Zero-point energy of ³²S¹H⁻ from local energies

The ¹Σ⁺ state of ³²S¹H⁻, not rotating, is modelled in cm⁻¹ on the whole line by

H = −55.9 d²/dx² + V, V = 31430y² + 1500y⁴, y = 1 − e⁻ˣ < 1.

Here x = 1.8(r − 1.345) for a bond length r in Å, and the reduced mass 0.97703 u gives the kinetic coefficient K = 55.9. V was fitted to CCSD(T)/def2-TZVPPD energies from 1.08 to 1.90 Å (rms error 5 cm⁻¹ about its unrounded minimum) and made to keep a single well outside that range; the rounded numbers define H.

Enclose the lowest eigenvalue E₀, and test the spectroscopic formulas for ³²S¹H⁻ against it. All claims are about this model, not about experiment.

Bounds, including any figure marked "at least", are rounded outwards (lower ones down, upper ones up). Slacks and percentages come from the printed numbers.

Expanding, V = 31430(x² − x³ + 0.6311x⁴ + …). Perturbation theory then gives levels Y₀₀ + ωₑ(v + ½) − ωₑxₑ(v + ½)², with ωₑ = 2√(55.9·31430) = 2650.9900, ωₑxₑ = 51.8983 and Dunham's constant Y₀₀ = 1.0004.

A Morse curve D(y − η)² has levels (2v + 1)√(KD)(1 − η) − K(v + ½)². With D = 31500 and η = 0, V minus that curve is about −70y² + 1500y⁴, which is at least −0.9 (lowest at y = 0.153). So

E₀ ≥ √(55.9·31500) − 55.9/4 − 0.9 ≥ 1312.0.

For A = d/dx + W(y), H = K A†A + U with U = V − KW² + K(1 − y)dW/dy, so E₀ ≥ min U. A linear W repeats the Morse comparison. A term wy² in W keeps U bounded below for |w| < √(1500/55.9) = 5.18. Take

W = −0.5 + 23.736y,
U ≈ 1312.87 − 63.93y² + 1500y⁴.

U has minima 1312.19 at y = −0.146 and 1312.19 at y = 0.146, so E₀ ≥ 1312.1. That removes 6.7% of the Morse bound's slack. It is still 1.4 under the best upper bound below, 1313.48563. In an uncertified grid solution the discarded K⟨A†A⟩ accounts for 0.0038 cm⁻¹, and the rest is the mean of U above the bound.

From above, take φ = exp(−23.3x − 23.8e⁻ˣ). Integrating by parts, 47.6⟨yⁿ⁺¹⟩ = (1 − n)⟨yⁿ⟩ + n⟨yⁿ⁻¹⟩, so ⟨y⟩ = 0.02101, ⟨y²⟩ = 0.021008403, ⟨y³⟩ = 0.0004414 and ⟨y⁴⟩ = 0.00130551. The kinetic energy is 55.9·23.3/2, and

E₀ ≤ ⟨H⟩ ≈ 651.23500 + 660.29412 + 1.95827, at most 1313.4874.

The local energy Hφ/φ ≈ 1316.4 − 234y² + 1500y⁴ has variance σ² = 16.249. Also V ≥ 31600y² − 5, which puts E₁ above 3856. Temple's inequality, E₀ ≥ ⟨H⟩ − σ²/(E₁ − ⟨H⟩), then lowers ⟨H⟩ by 16.249/(3856 − 1313.4874) ≈ 0.00639, to E₀ ≥ 1313.4809.

Now multiply φ by a polynomial F(y). Any positive ψ gives Barta's bound E₀ ≥ min Hψ/ψ, which is the factorization with W = −ψ′/ψ; a linear program chooses F for it. Temple's bound uses the F of lowest energy (Ritz's). Each slack is the distance below 1313.48563, relative to the anharmonic shift |E₀ − ωₑ/2| = 12.0.

degree ≤ | Barta | slack | Temple | slack | Ritz (upper) | time
0 | 1307.3 | 52% | 1313.4809 | 0.039% | 1313.4874 | 100 ms
2 | 1312.0 | 12% | 1313.4806 | 0.042% | 1313.4869 | 300 ms
4 | 1312.3 | 9.9% | 1313.48538 | 0.0021% | 1313.48569 | 500 ms
6 | 1313.418 | 0.56% | 1313.48561 | 0.00017% | 1313.48563 | 700 ms
8 | 1313.4806 | 0.042% | 1313.48562 | 8.3×10⁻⁵% | 1313.48563 | 1.2 s

Barta's certificate for degree ≤ 4 is F = 1 + 0.0007y + 0.032y² + 0.031y³ + 0.004y⁴. Its local energy dips to 1312.34 at y = −0.156 and 1312.35 at y = 0.129, while φ has an rms width of 0.14 in y. Sturm's theorem shows that neither F nor (H − 1312.3)(Fφ)/φ has a root with y ≤ 1.

No Barta bound in the table passes Temple's for φ alone. For ³²S¹H⁻ the best enclosure is 1313.48562 ≤ E₀ ≤ 1313.48563 cm⁻¹. Hence ωₑ/2 = 1325.5 is too high by at least 12, ωₑ/2 − ωₑxₑ/4 = 1312.520 is too low by at least 0.96 and ωₑ/2 − ωₑxₑ/4 + Y₀₀ = 1313.5208 is too high by at least 0.035.

Gaps and ratios use the printed bounds unless stated. Intermediate decimals and uncertified values are each rounded from full precision, but the tested formulas use the printed constants. The final lower bound is the table's at degree 8, and the worked certificates are lower rungs.